Energy bounds for the spin-½ transverse-field Ising chain with correlated random bonds

An infinite chain has spins Sₙ of length ½ (ħ = 1). A bond of type A adds −SˣₙSˣₙ₊₁ to H, and one of type B adds −0.5 SˣₙSˣₙ₊₁. Each site adds −0.25 Sᶻₙ. The letters form a Markov chain: A follows A with probability 1/2, and follows B with probability 1/4. Bound the ground-state energy per site, e.

Bounds are rounded outwards (lower ones down, upper ones up). Gaps and percentages come from the printed numbers.

A and B have frequencies 1/3 and 2/3. Share each term equally among the windows of three spins that hold it. H is the sum of the windows' operators, so e is at least the mean of their lowest levels.

bonds | frequency | operator | lowest level
AA | 1/6 | −0.5 Sˣ₁Sˣ₂ − 0.5 Sˣ₂Sˣ₃ − (1/12) Sᶻ₁ − (1/12) Sᶻ₂ − (1/12) Sᶻ₃ | −0.27148
AB | 1/6 | −0.5 Sˣ₁Sˣ₂ − 0.25 Sˣ₂Sˣ₃ − (1/12) Sᶻ₁ − (1/12) Sᶻ₂ − (1/12) Sᶻ₃ | −0.21917
BA | 1/6 | −0.25 Sˣ₁Sˣ₂ − 0.5 Sˣ₂Sˣ₃ − (1/12) Sᶻ₁ − (1/12) Sᶻ₂ − (1/12) Sᶻ₃ | −0.21917
BB | 1/2 | −0.25 Sˣ₁Sˣ₂ − 0.25 Sˣ₂Sˣ₃ − (1/12) Sᶻ₁ − (1/12) Sᶻ₂ − (1/12) Sᶻ₃ | −0.16977

So e ≥ −0.2032.

From above, cut the chain into blocks in symmetrized ground states, so that cut bonds average to zero. For example, open blocks have ground energies −0.354 for A, −0.280 for B, −0.857 for AAA, −0.766 for AAB, −0.757 for ABA, −0.675 for ABB, −0.679 for BAB and −0.595 for BBB. Cuts chosen from left to right, each after seeing the bonds of the longest allowed block and the next bond, give e ≤ −0.155 for blocks of up to 2 spins, −0.174 for 4, −0.180 for 6, −0.183 for 8 and −0.1856 for 10.

In the optimized lower bounds below, each window may pass to the next any operator on their common spins, which can beat the shares printed above. A gap is the distance to −0.1856, as a fraction of |e| ≈ 0.1856.

spins | words | equal shares | gap | optimized | gap | time
3 | 4 | −0.2032 | 9.5% | −0.200 | 7.8% | 0.1 s
4 | 8 | −0.201 | 8.3% | −0.197 | 6.1% | 0.4 s
5 | 16 | −0.199 | 7.2% | −0.1950 | 5.1% | 1 s
6 | 32 | −0.198 | 6.7% | −0.1943 | 4.7% | 24 s

Hence −0.1943 ≤ e ≤ −0.1856. The lower bound comes from the optimized windows of six spins in this table, by a separate certificate that is not printed. As an uncertified estimate, a matrix-product state on a typical sample of 1500 bonds has −0.193 per site, which suggests that roughly 85% of this gap is the upper bound's.